Exact dimer ground states of a spin-(½, ½, 1) chain with one dimer and a lone spin per cell

Each cell n ∈ ℤ has spins aₙ, bₙ and cₙ of lengths ½, ½ and 1 (ħ = 1), in that order. With Tₙ = aₙ + bₙ,

H = D + λV, D = Σₙ 0.5 Tₙ², V = Σₙ [cₙ·Tₙ₊₁ + cₙ·Tₙ − aₙ₊₁·Tₙ].

Singlets on these dimers have energy 0. Bracket the range −λ₋ ≤ λ ≤ λ₊ in which no state is lower.

Bounds are rounded outwards (lower ones down, upper ones up), but values after ≈ are rounded to the nearest. Percentages come from the printed bounds.

If C is a spin, or a sum of spins, outside a dimer of total spin T, and has length at most ℓ, then −r T²/2 ≤ C·T ≤ ℓ T²/2, with r = 1 for ℓ = ½ and ℓ + 1 otherwise, the triplet being the worst case. H ≥ 0 as long as each dimer's term in D pays for its terms in λV.

For λ > 0, the terms of V, grouped by dimer, obey (cₙ₋₁ + cₙ)·Tₙ − aₙ₊₁·Tₙ ≥ −(3 + 1/2) Tₙ²/2, so λ₊ ≥ 2/7.

Any state with ⟨λV⟩ < 0 wins once |λ| > ⟨D⟩/|⟨V⟩|. Trial states that gained little or nothing are left out. As a product state that repeats every cell, couple b₁ + a₂ (spin 1) with c₁ to a singlet, so that, for example, ⟨b₁·c₁⟩ = −1. Per cell this has ⟨D⟩ = 3/4 and ⟨V⟩ = −9/4, so λ₊ ≤ 1/3. The best state of a finite run, with singlets and unpolarized lone spins elsewhere, gives λ₊ ≤ 0.3209 on c₁…b₃ (total spin 1), 0.3112 on c₁…c₃ (1), 0.3080 on c₁…b₄ (1) and 0.3062 on c₁…c₄ (1). Matrix-product states of bond dimension χ give λ₊ ≤ 0.7775/2.5485 ≤ 0.3051 (χ = 8) and 0.7694/2.5364 ≤ 0.3034 (χ = 16). Sharing each term among its copies in a cluster, equally or optimally, gives these lower bounds on λ₊:

best cluster tried of each length | equal shares | optimized | short of 0.3034 by | time
c₁…a₃ | 0.285 | 0.285 | 6.1% | 0.01 s
b₁…a₃ | 0.285 | 0.285 | 6.1% | 0.02 s
c₁…c₃ | 0.285 | 0.2948 | 2.8% | 0.04 s
c₁…a₄ | 0.285 | 0.2951 | 2.7% | 0.07 s
a₁…c₃ | 0.243 | 0.2960 | 2.4% | 0.2 s
c₁…c₄ | 0.289 | 0.2983 | 1.7% | 2 s
a₁…b₄ | 0.230 | 0.2961 | 2.4% | 7 s

So 0.2983 ≤ λ₊ ≤ 0.3034. The lower bound comes from the row c₁…c₄, and the upper from the state with χ = 16, by separate certificates that are not printed.

For λ < 0, the terms of −V, grouped by dimer, obey aₙ₊₁·Tₙ − (cₙ₋₁ + cₙ)·Tₙ ≥ −(1 + 2) Tₙ²/2, so λ₋ ≥ 1/3. H is also the sum of the translates of

0.3 T₁² + 0.2 T₂² + λ[c₁·T₂ + c₁·T₁ − a₂·T₁],

which on a₁…b₂ first turns negative at |λ| = 1.0000 for total spin 1, 0.4000 for 2 and 0.6667 for 3 (and no sooner for any other), so λ₋ ≥ 0.4.

As a product state that repeats every two cells, couple a₁ + b₂ (spin 1) with a₂ to total spin ½, pointing up, so that, for example, ⟨a₁·a₂⟩ = −1/2, ⟨aᶻ₁⟩ = 1/3 and ⟨aᶻ₂⟩ = −1/6; point b₁, c₁, c₂ up. Per cell this has ⟨D⟩ = 7/12 and ⟨V⟩ = 91/72, so λ₋ ≤ 6/13 ≈ 0.4615. Finite runs give λ₋ ≤ 0.4498 on c₁…b₃ (total spin 3), 0.4338 on c₁…c₃ (4), 0.4292 on c₁…b₄ (4) and 0.4282 on c₁…c₄ (5). Clusters give these lower bounds on λ₋:

best cluster tried of each length | equal shares | optimized | short of 0.4282 by | time
a₁…b₂ | 0.359 | 0.4 | 6.6% | 0.02 s
a₁…c₂ | 0.333 | 0.3999 | 6.6% | 0.04 s
a₁…a₃ | 0.267 | 0.404 | 5.7% | 0.04 s
a₁…b₃ | 0.299 | 0.414 | 3.3% | 0.08 s
c₁…b₄ | 0.327 | 0.414 | 3.3% | 0.3 s
a₁…a₄ | 0.307 | 0.414 | 3.3% | 0.9 s
a₁…b₄ | 0.321 | 0.4198 | 2.0% | 6 s

So 0.4198 ≤ λ₋ ≤ 0.4282. The lower bound comes from the row a₁…b₄, and the upper from the finite run c₁…c₄, by separate certificates that are not printed.